Freezing one spin at a time: a lower bound for the dication of heptafulvene in the Hubbard model

The neutral parent is C₈H₈, with the SMILES C=C1C=CC=CC=C1. Its eight carbons, numbered in that order, have one π orbital each, and the eight bonds are 1–2–…–8 and 2–8. The Hamiltonian is H = −Σ tᵢⱼhᵢⱼ + U Σ nᵢ↑nᵢ↓, where hᵢⱼ = Σσ (c†ᵢσ cⱼσ + h.c.) hops along a bond. The hopping tᵢⱼ is 0.9 on 2–3, 2–8, 4–5 and 6–7, and 1.1 on the other bonds, with U = 1.

We bound E₀, the lowest energy of this finite lattice model with six π electrons, from below using only 8×8 matrices.

Bounds are rounded outwards (lower ones down, upper ones up), unless marked “about”. Gaps and percentages come from the printed numbers.

The Hückel levels are −2.070, −1.439, −1.283, −0.344, 0.573, 0.808, 1.810 and 1.945, so six free electrons close a shell below a gap of 0.939. Minimizing the one-body part and the interaction separately gives about −9.58. From above, the best determinant found gives −8.4253 and a Lanczos vector of spin 0 over 3136 determinants gives E₀ ≤ −8.5338, a correlation energy of 0.1085.

Every multiplet has a state with three electrons of each spin. Write H = H↑ + H↓, where H↑ has the up spins' one-body terms and half of the interaction. The down electrons don't move in H↑ (a Falicov–Kimball model), so its minimum is found by freezing them on three atoms, raising those by 0.5, and filling the lowest three levels. H↓ has the same minimum. There are 56 patterns, in 31 symmetry classes, and all were bounded in interval arithmetic in <0.01 s. These are the lowest eight and the highest two. A bond is cut if just one of its ends holds a frozen electron.

frozen on | equivalent patterns | bonds cut | moving electrons there | energy ≥
{1, 3, 8} | 1 | 5 | 0.75 | −4.3728
{1, 3, 6} | 2 | 5 | 0.75 | −4.3671
{1, 3, 5} | 2 | 5 | 0.77 | −4.3614
{1, 3, 4} | 2 | 3 | 0.77 | −4.3529
{1, 5, 6} | 1 | 3 | 0.79 | −4.3522
{1, 3, 7} | 2 | 5 | 0.78 | −4.3509
{1, 4, 6} | 2 | 5 | 0.78 | −4.3496
{1, 4, 7} | 1 | 5 | 0.79 | −4.3388
{2, 4, 5} | 2 | 5 | 1.06 | −4.2131
{2, 4, 7} | 1 | 7 | 1.04 | −4.2101

With {1, 3, 8} frozen, the filled levels are −1.924, −1.334 and −1.115, and the next is −0.079. Before rounding, the filled levels add up to the table's first energy, so E₀ ≥ 2×(−4.3728) = −8.7456. That closes 80% of the distance from −9.58 to the upper bound and leaves 195% of the correlation energy.

Nothing yet makes the frozen and the moving electrons share one density, as the two spins do at Sᶻ = 0 in any multiplet. Adding Σ wᵢ(nᵢ↑ − nᵢ↓) to H↑ and subtracting it from H↓ leaves H unchanged, and keeps the halves mirror images. A moving electron now pays wᵢ and a frozen one −wᵢ. The table gives mean densities per spin and atom for the pattern above, each rounded on its own, and tuned values of w, with w₁ = 0.

equivalent atoms | frozen | moving | trial state | w
1 | 1 | 0.16 | 0.24 | 0
2 | 0 | 0.51 | 0.44 | 0.13
3, 8 | 1 | 0.29 | 0.37 | 0.08
4, 7 | 0 | 0.46 | 0.41 | 0.1
5, 6 | 0 | 0.41 | 0.38 | 0.09

lowest patterns now | bonds cut | filled levels' sum ≥ | Σw over the pattern | energy ≥
{2, 3, 6} | 5 | −3.9834 | 0.3 | −4.2834
{2, 5, 6} | 5 | −3.9727 | 0.31 | −4.2827
{2, 4, 6} | 7 | −3.9623 | 0.32 | −4.2823
{3, 5, 6} | 4 | −4.0203 | 0.26 | −4.2803
{3, 5, 8} | 6 | −4.0291 | 0.25 | −4.2791
{3, 4, 6} | 4 | −4.0091 | 0.27 | −4.2791

So E₀ ≥ 2×(−4.2834) = −8.5668, and the gap shrinks by 84%, to 30% of the correlation energy. For other U and electron numbers N the same steps give:

U | N | a lowest pattern at w = 0 | bonds cut | E₀ ≥ | with tuned w | E₀ ≤ (determinant)
−4 | 6 | {2, 4, 7} | 7 | −16.886 | −16.668 | −15.300
0.5 | 6 | {1, 3, 8} | 5 | −9.141 | −9.041 | −9.002
2 | 6 | {1, 3, 8} | 5 | −8.079 | −7.817 | −7.277
4 | 6 | {1, 3, 4} | 3 | −7.173 | −6.902 | −5.334
8 | 6 | {1, 3, 4} | 3 | −6.436 | −6.115 | −3.941
16 | 6 | {1, 5, 6} | 3 | −6.018 | −5.801 | −3.754
1 | 4 | {3, 4} | 2 | −6.780 | −6.646 | −6.472
1 | 8 | {2, 3, 5, 7} | 7 | −8.532 | −8.487 | −8.265